Partition function of an Ising ferromagnet on a random cubic graph

Spins σ = ±1 on sites a to p have H = −ΣJσσ′ over 24 bonds.
J = 1: ab, af, ak, bh, cf, ck, eh, ej, gn, hn, jl, lm, mn
J = 2: im, kp
J = 3: bl, ci, dg, do, dp, eo, fg, io, jp
Bound ln Z at kT = 6.

Bounds are rounded outwards (lower ones down, upper ones up), and the gaps between them come from the printed numbers.

As a trial state, keep only the tree ak, bl, ci, dg, do, dp, eh, eo, fg, gn, im, io, jl, jp, kp. Correlations multiply along it, with t₁ = tanh(1/6) = 0.1651, t₂ = tanh(1/3) = 0.3215 and t₃ = tanh(1/2) = 0.4621, so the other bonds' J⟨σσ⟩ are: ab via kpjl, t₁²t₂t₃²; af via kpdg, t₁t₂t₃³; bh via ljpdoe, t₁²t₃⁵; cf via iodg, t₃⁵; ck via iodp, t₂t₃⁴; ej via odp, t₃⁴; hn via eodg, t₁²t₃³; lm via jpdoi, t₁t₂t₃⁴; mn via iodg, t₁t₂t₃³. Gibbs–Bogoliubov adds (t₃⁴ + t₁²t₂t₃² + t₁²t₃³ + 2t₁t₂t₃³ + t₂t₃⁴ + t₃⁵ + t₁t₂t₃⁴ + t₁²t₃⁵)/T to 16 ln 2 + 4 ln cosh(1/6) + 9 ln cosh(1/2) + 2 ln cosh(1/3), so ln Z ≥ 12.352.

If a random tree contains each bond with probability ρ, then H is the mean of tree models with couplings J/ρ, and convexity bounds ln Z from above. With the two trees
af, bh, bl, cf, ci, ck, dg, do, eh, ej, fg, im, jp, kp, mn
ab, ak, bl, ci, dg, do, dp, eo, fg, gn, hn, io, jl, jp, lm
equally likely, ln Z ≤ 16 ln 2 + (13/2) ln cosh(1/3) + 6 ln cosh(1/2) + (3/2) ln cosh(1) + ln cosh(2/3) ≤ 13.024. Weighting all spanning trees by Π|J| makes ρ = |J| times the effective resistance: it runs from about 0.45 on ej to about 0.82 on bl. The unrounded values give 12.983.

Any n sites can hold Σρ ≤ n − 1, and within that limit the best ρ evens out |J|/ρ. Taking the densest part each time, and then contracting it, gives the bonds among c, d, e, f, g, i, j, o, p, with Σ|J| = 26 for eight tree bonds; then ck, kp, with Σ|J| = 3 for one tree bond; then bl, with Σ|J| = 3 for one tree bond; then the rest, with Σ|J| = 12 for five tree bonds. So ln Z ≤ 16 ln 2 + 8 ln cosh(13/24) + 2 ln cosh(1/2) + 5 ln cosh(2/5) ≤ 12.841, whatever the signs.

Splitting Z by the relative signs of some spins merges them into one, which feels the sum of their fields. Each line bounds one branch's ln Z with its own best ρ, after any constant ΣJσσ′/T among the merged spins.
e = i: field 3c + h + j + 2m + 6o; 15 ln 2 + ln cosh(1) + 6 ln cosh(5/9) + 2 ln cosh(1/2) + 5 ln cosh(2/5) ≤ 12.343
e = −i: field −3c + h + j − 2m; 15 ln 2 + 7 ln cosh(1/2) + 2 ln cosh(5/12) + 5 ln cosh(2/5) ≤ 11.797
e = i = l: field 3b + 3c + h + 2j + 3m + 6o; 14 ln 2 + ln cosh(1) + 3 ln cosh(11/18) + 3 ln cosh(5/9) + 4 ln cosh(1/2) + 2 ln cosh(5/12) ≤ 11.7565
e = i = −l: field −3b + 3c + h + m + 6o; 14 ln 2 + ln cosh(1) + 4 ln cosh(13/24) + 5 ln cosh(1/2) + 3 ln cosh(1/3) ≤ 11.4623
e = −i = l: field 3b − 3c + h + 2j − m; 14 ln 2 + 10 ln cosh(1/2) + 3 ln cosh(1/3) ≤ 11.0689
e = −i = −l: field −3b − 3c + h − 3m; 14 ln 2 + 8 ln cosh(1/2) + 5 ln cosh(2/5) ≤ 11.0548
The table sums Z over these branches and those of further splits, giving each its own retuned tree for the lower bound. The spins are picked greedily for the upper bound, in an untimed search. Gaps are relative to ln Z − 16 ln 2, which by enumeration is 1.392.
spins merged | ln Z ≥ | ln Z ≤ | gap | time
ei | 12.360 | 12.800 | 32% | 0.2 s
eil | 12.371 | 12.766 | 28% | 0.3 s
eilb | 12.390 | 12.723 | 24% | 0.5 s
eilbc | 12.391 | 12.723 | 24% | 1 s
eilbca | 12.398 | 12.646 | 18% | 1 s
eilbcam | 12.401 | 12.651 | 18% | 3 s
eilbcamh | 12.411 | 12.628 | 16% | 4 s

Of one ring of 4 bonds, none is frustrated; of three rings of 5 bonds, none is frustrated. Enumeration gives the levels −44 (×2), −38 (×6), −36 (×8), −34 (×20), … and ln Z = 12.482. Bethe's choice ρ = 1 gives 12.460. At other temperatures, without branching, ln Z is bounded as follows.
T | tree ≥ | exact | reweighted ≤
24 | 11.17 | 11.18 | 11.21
12 | 11.41 | 11.44 | 11.55
3 | 16.32 | 16.66 | 17.41
3/2 | 30.09 | 30.12 | 30.37